Delsarte–Yudin bounds for 27 particles on a circle with the dome-shaped repulsion max(0, 1 − (r/0.8)²)²

N = 27 classical particles lie on the unit circle in ℝ², and r is the chord between two. The energy E sums max(0, 1 − (r/0.8)²)² over all 351 pairs, and E₀ is its minimum. Particles may coincide.

Bounds are rounded outwards (lower ones down, upper ones up). Gaps and the slack on the trial come from the printed bounds.

Write max(0, 1 − (r/0.8)²)² as f(t), with t = x·y = 1 − r²/2. For a pair at the angle θ put P_k(t) = cos kθ. By the addition theorem, each structure factor S_k = 1 + (2/27) Σ_pairs P_k(t) is a sum of squares. For h = Σ c_k P_k,
E = 364.5 c₀ − 13.5 h(1) + Σ_pairs (f − h) + 13.5 Σ_(k≥1) c_k S_k,
so E₀ ≥ 364.5 c₀ − 13.5 h(1) if h ≤ f and c₁, c₂, … ≥ 0. Numerically f = 0.137 + 0.262 P₁ + 0.227 P₂ + 0.176 P₃ + 0.119 P₄ + 0.0677 P₅ + 0.0277 P₆ + 0.00255 P₇ − 0.00866 P₈ − 0.00972 P₉ − 0.00559 P₁₀ + … The negative P₈ term rules out h = f.

Linear programs find h, and interval arithmetic proves h ≤ f. The dual optimum (uncertified) gives a particle w partners at each contact point t, and its first negative S_k shows the least degree worth trying next. Up to degree 3 nothing beats h = 0 noticeably.
degree | t (w) with w ≥ 0.01 | f(t) | lower bound | next S_k ≤ −0.002 (k ≤ 30) | seconds
4 | −1 (5.4), −0.321 (10.7), 0.778 (10) | 0, 0, 0.094 | 12.6 | S₅ = −25 | 0.04
5 | −0.87 (8.8), −0.032 (8.7), 0.812 (7.8), 1 (0.68) | 0, 0, 0.17, 1 | 26.98 | S₆ = −22 | 0.04
7 | −0.956 (5.2), −0.588 (5.9), 0.082 (6.3), 0.732 (6.4), 1 (2.2) | 0, 0, 0, 0.026, 1 | 32.350 | S₁₀ = −9.8 | 0.05
10 | −1 (2.3), −0.881 (3.7), −0.551 (5.1), 0.087 (6.2), 0.732 (6.4), 1 (2.2) | 0, 0, 0, 0, 0.026, 1 | 32.377 | S₁₁ = −8.3 | 0.06
14 | −1 (2.2), …, 0.051 (5.7), 0.338 (0.63), 0.731 (6.3), 1 (2.2) | 0, …, 0, 0, 0.025, 1 | 32.523 | S₁₅ = −6.7 | 0.07
30 | −0.983 (3.5), …, 0.092 (5.6), 0.446 (0.43), 0.739 (6.2), 1 (2.2) | 0, …, 0, 0, 0.034, 1 | 32.595 | – | 0.1

The best of 300 descents puts the particles on 9 sites, to within r = 0.02: 9 sites holding 3. Pairs of sites lie at t = −0.940 (×9), −1/2 (×9), 0.174 (×9), 0.766 (×9). Its S_k start 0, 0, 0, 0, 0, 0, 0, 0, 27, 0. Its verified energy gives 32.595 ≤ E₀ ≤ 32.857. Random positions average 48.24, so the correlation energy (the amount that the upper bound saves) is 15.38. Relative to the correlation energy, the gap is 132% at degree 4, 38% at 5, 3.3% at 7, 3.1% at 10, 2.2% at 14 and 1.7% at 30.

A short certificate is exactly
h = 0.12565 + 0.2452 P₁ + 0.2216 P₂ + 0.1788 P₃ + 0.1238 P₄ + 0.0697 P₅ + 0.0286 P₆ + 0.0064 P₇,
with h ≤ f proved on 16 subintervals. It has h(1) = 0.99975 against f(1) = 1, so E₀ ≥ 32.302. Its slack on the trial is 0.555. From unrounded values, the S_k supply under 0.1% of that. The table shares out the rest, assigning the trial's pairs to the nearest local minimum of f − h.
t | P₁, P₂, P₃, P₄, P₅, P₆, P₇ | f | h | pairs | share of slack
−0.955 | −0.955, 0.824, −0.619, 0.358, −0.065, −0.234, 0.512 | 0 | −0.00019 | 81 | 3.0%
−0.59 | −0.59, −0.304, 0.948, −0.815, 0.014, 0.799, −0.957 | 0 | −0.00001 | 81 | 4.4%
0.082 | 0.082, −0.987, −0.244, 0.947, 0.399, −0.881, −0.544 | 0 | −0.00014 | 81 | 21.8%
0.732 | 0.732, 0.072, −0.627, −0.99, −0.822, −0.213, 0.509 | 0.02641 | 0.02623 | 81 | 69.6%
1 | 1, 1, 1, 1, 1, 1, 1 | 1.00000 | 0.99975 | 27 | 1.2%

The same h gives E₀ ≥ 0.062825N² − 0.499875N for every N.
N | lower | trial's sites × occupancy | upper
25 | 26.768 | 1×4 + 7×3 | 27.551
26 | 29.472 | 8×3 + 1×2 | 30.232
27 | 32.302 | 9×3 | 32.857
28 | 35.258 | 1×4 + 8×3 | 36.188
29 | 38.33 | 2×4 + 7×3 | 39.51

Must particles come close? If all pairs have r ≥ r₀, h ≤ f is only needed there, and degree 30 gives E ≥ 32.648 for r₀ = 0.02 and E ≥ 32.923 for r₀ = 0.05. The last exceeds the upper bound, so every ground state has a pair with r < 0.05.